Spectral gap of a quantum graph with eight vertices and twelve wires

The wires are AB, BD, BE, CE, DF of length 1; AC, EG, FG of length 2; AF, CH, DG, EF of length 4. The Hamiltonian is −d²/dx², with ψ continuous and outgoing slopes that add up to zero at each vertex, so λ₁ = 0. Bound the gap λ₂. Which wire's length matters most?

Bounds are rounded outwards (lower ones down, upper ones up). Percentages and ratios come from the printed bounds.

Cutting CH disconnects the graph, so rearrangement compares it only with an interval of the same length 27 (Nicaise): λ₂ ≥ π²/729 ≥ 0.0135.

From above, take ψ linear on each wire, with A = 0, B = −1, C = 3, D = −2, E = 0, F = −2, G = −2, H = 12.

wire | ℓ | ∫ψ′² | ∫ψ | ∫ψ²
AB | 1 | 1 | −1/2 | 1/3
AC | 2 | 9/2 | 3 | 6
AF | 4 | 1 | −4 | 16/3
BD | 1 | 1 | −3/2 | 7/3
BE | 1 | 1 | −1/2 | 1/3
CE | 1 | 9 | 3/2 | 3
CH | 4 | 81/4 | 30 | 252
DF | 1 | 0 | −2 | 4
DG | 4 | 0 | −8 | 16
EF | 4 | 1 | −4 | 16/3
EG | 2 | 2 | −2 | 8/3
FG | 2 | 0 | −4 | 8
all | 27 | 163/4 | 8 | 916/3

With its mean removed, λ₂ ≤ (163/4)/(916/3 − 8²/27) = 4401/32720 ≤ 0.1346.

On all such functions, ∫ψ′² − 0.132∫ψ² has the diagonal (1.442, 2.868, 1.442, 1.986, 2.398, 1.516, 0.898, 0.074) and the off-diagonals −1.022 for ℓ = 1, −0.544 for ℓ = 2 and −0.338 for ℓ = 4. Of its pivots 1.44, 2.14, 1.17, 1.47, 0.353, −3.37, 2.32, 0.0024, one is negative, so these functions' gap exceeds 0.132. The rest of a general ψ vanishes at the vertices, adds its energy without a cross term, and costs at least π²/16. By Cauchy–Schwarz, 1/λ₂ ≤ 1/0.132 + 16/π², so λ₂ ≥ 0.1087. Dividing the wires into equal elements, the same two arguments give:

length | nodes | lower | upper | width/upper | time
1 | 23 | 0.1149 | 0.1163 | 1.2% | 2 ms
1/2 | 50 | 0.11510 | 0.11544 | 0.29% | 3 ms
1/4 | 104 | 0.115145 | 0.115230 | 0.074% | 9 ms
1/8 | 212 | 0.115157 | 0.115179 | 0.019% | 20 ms

On a wire of length ℓ, a solution of energy k² is fixed by its end values, which allows an exact count. The number of levels below k² is Σ⌊kℓ/π⌋ plus the number of negative Gaussian pivots of the vertex matrix with diagonal Σ cot kℓ and off-diagonals −1/sin kℓ.

Here every kℓ is below π, so only the pivots count.

k | pivots, A to H | count
0.33935 | 4.29, 6.39, 3.50, 4.39, 1.30, −7.31, 7.34, 2.1×10⁻⁵ | 1
0.33936 | 4.29, 6.39, 3.50, 4.39, 1.30, −7.31, 7.34, −3.8×10⁻⁵ | 2

The count alone gives 0.1151584 ≤ λ₂ ≤ 0.1151653, and its lower bound is 8.5 times the first one.

Shortening a wire cannot lower λ₂. Here each in turn loses a length of 1/2.

wire | trial ψ at its vertices | new λ₂ ≥ | new λ₂ ≤ | change of midpoint
CH | 3, 12 | 0.13723 | 0.13724 | +19%
AC | 0, 3 | 0.11823 | 0.11825 | +2.7%
CE | 3, 0 | 0.12645 | 0.12646 | +9.8%
AF | 0, −2 | 0.11603 | 0.11604 | +0.76%
EF | 0, −2 | 0.11604 | 0.11605 | +0.77%
EG | 0, −2 | 0.11706 | 0.11707 | +1.7%
AB | 0, −1 | 0.11579 | 0.11580 | +0.55%
BD | −1, −2 | 0.11751 | 0.11752 | +2.0%
BE | −1, 0 | 0.11597 | 0.11598 | +0.71%
DF | −2, −2 | 0.11605 | 0.11606 | +0.78%
DG | −2, −2 | 0.11635 | 0.11636 | +1.0%
FG | −2, −2 | 0.11609 | 0.11610 | +0.81%

Among these, the largest rise is 19%, for CH.